Quantum Max Cut on a ring of 6 with second-neighbour bonds, with weights

On 6 qubits, hᵢⱼ = (1 − SWAPᵢⱼ)/2 projects on a singlet. Bound the top eigenvalue λ of Σ w hᵢⱼ over the 12 edges:
w = 3 on 3–4, 4–5, 5–6
w = 2 on 1–2, 1–5, 1–6, 2–3, 2–4, 3–5, 4–6
w = 1 on 1–3, 2–6

Bounds are rounded outwards (lower ones down, upper ones up). Percentages come from the printed bounds, and the share of λ that the matching achieves is rounded down.

Any state's score bounds λ from below. A maximum cut, {1,3,4,6} | {2,5}, misses 1–3, 1–6, 3–4, 4–6, and scores 17/2 as a product state. Singlets on the matching 1–2, 3–4, 5–6 leave 1/4 on the other edges, and score 8 + 17/4 = 12.25.

From above, a star of d edges has Σh ≤ (d+1)/2, so the positive parts of 2⟨h⟩ − 1 form a fractional matching. Its dual, yᵢ + yⱼ ≥ w with y = 2 on {4,6} and 1 on {1,2,3,5}, gives λ ≤ (25 + 8)/2 = 16.5.

Squares of Hermitian operators are nonnegative, and expand by h² = h and {hᵢⱼ, hᵢₖ} = (hᵢⱼ + hᵢₖ − hⱼₖ)/2. Images are under (1 2)(3 6)(4 5).
  (6 − 4h₁₂ − 2(h₁₃ + h₁₆) − 3h₁₅)² = 36 − 18h₁₂ − 11(h₁₃ + h₁₆) − 15h₁₅ − 4(h₂₃ + h₂₆) − 6h₂₅ − 3(h₃₅ + h₅₆) − 2h₃₆, weight 4, 2 images
  (5 − 2h₁₅ − 3(h₃₅ + h₅₆) − h₄₅)² = 25 − 9h₁₅ − 12(h₃₅ + h₅₆) − 5h₄₅ − 3(h₁₃ + h₁₆) − h₁₄ − 1.5(h₃₄ + h₄₆) − 4.5h₃₆, weight 4, 2 images
  (3 − 2(h₁₂ + h₁₃ + h₂₃))² = 9 − 6(h₁₂ + h₁₃ + h₂₃), weight 4, 2 images
  (3 − 2(h₁₅ + h₁₆ + h₅₆))² = 9 − 6(h₁₅ + h₁₆ + h₅₆), weight 16, 2 images
  (3 − 2(h₃₄ + h₃₅ + h₄₅))² = 9 − 6(h₃₄ + h₃₅ + h₄₅), weight 21, 2 images
The weighted sum is ≥ 0, with constant 2×4×36 + 2×4×25 + 2×4×9 + 2×16×9 + 2×21×9 = 1226. Dropping non-edges, each coefficient of −h should reach 96w:
  1–2: 2×4×18 + 2×4×6 = 192
  1–3, 2–6: 4×11 + 4×4 + 4×3 + 4×6 = 96
  1–5, 2–4: 4×15 + 4×9 + 16×6 = 192
  1–6, 2–3: 4×11 + 4×4 + 4×3 + 4×6 + 16×6 = 192
  3–4, 5–6: 4×3 + 4×1.5 + 4×12 + 16×6 + 21×6 = 288
  3–5, 4–6: 4×3 + 4×12 + 4×1.5 + 21×6 = 192
  4–5: 2×4×5 + 2×21×6 = 292
So λ ≤ 1226/96 < 12.7709.

Diagonalization certifies 12.65715 ≤ λ ≤ 12.65716. Measured from the lower end, the stars are 30% off and these squares 0.90%. At level k of a hierarchy, a semidefinite program finds the best sum of squares of degree-k polynomials in Paulis or swaps:
  Pauli level 1 (9 moments): λ ≤ 15.7480, 24% off
  swap level 1 (36 moments): λ ≤ 12.65716, <0.001% off
  Pauli level 2 (36 moments): λ ≤ 12.65716, <0.001% off
  swap level 2 (47 moments, 0.1 s): λ ≤ 12.65716, <0.001% off

Total spin 3 scores 0. For each lower total spin S, the top eigenvalue, and its bound from swap level 1 with ⟨hS²⟩ = S(S+1)⟨h⟩ imposed:
  S = 2, irrep [5,1], dimension 6 − 1 = 5: x/2 ≈ 6.940, where x³ − 30x² + 287x − 878 = 0; bound 6.941
  S = 1, irrep [4,2], dimension 15 − 6 = 9: 10.927; bound 10.951
  S = 0, irrep [3,3], dimension 20 − 15 = 5: x/2 ≈ 12.657, where x⁴ − 80x³ + 2348x² − 29796x + 136732 = 0; bound 12.658
Only S = 0 has a bound reaching λ.

By the printed squares alone, the matching achieves 12.25/12.7709 ≥ 95.9% of λ.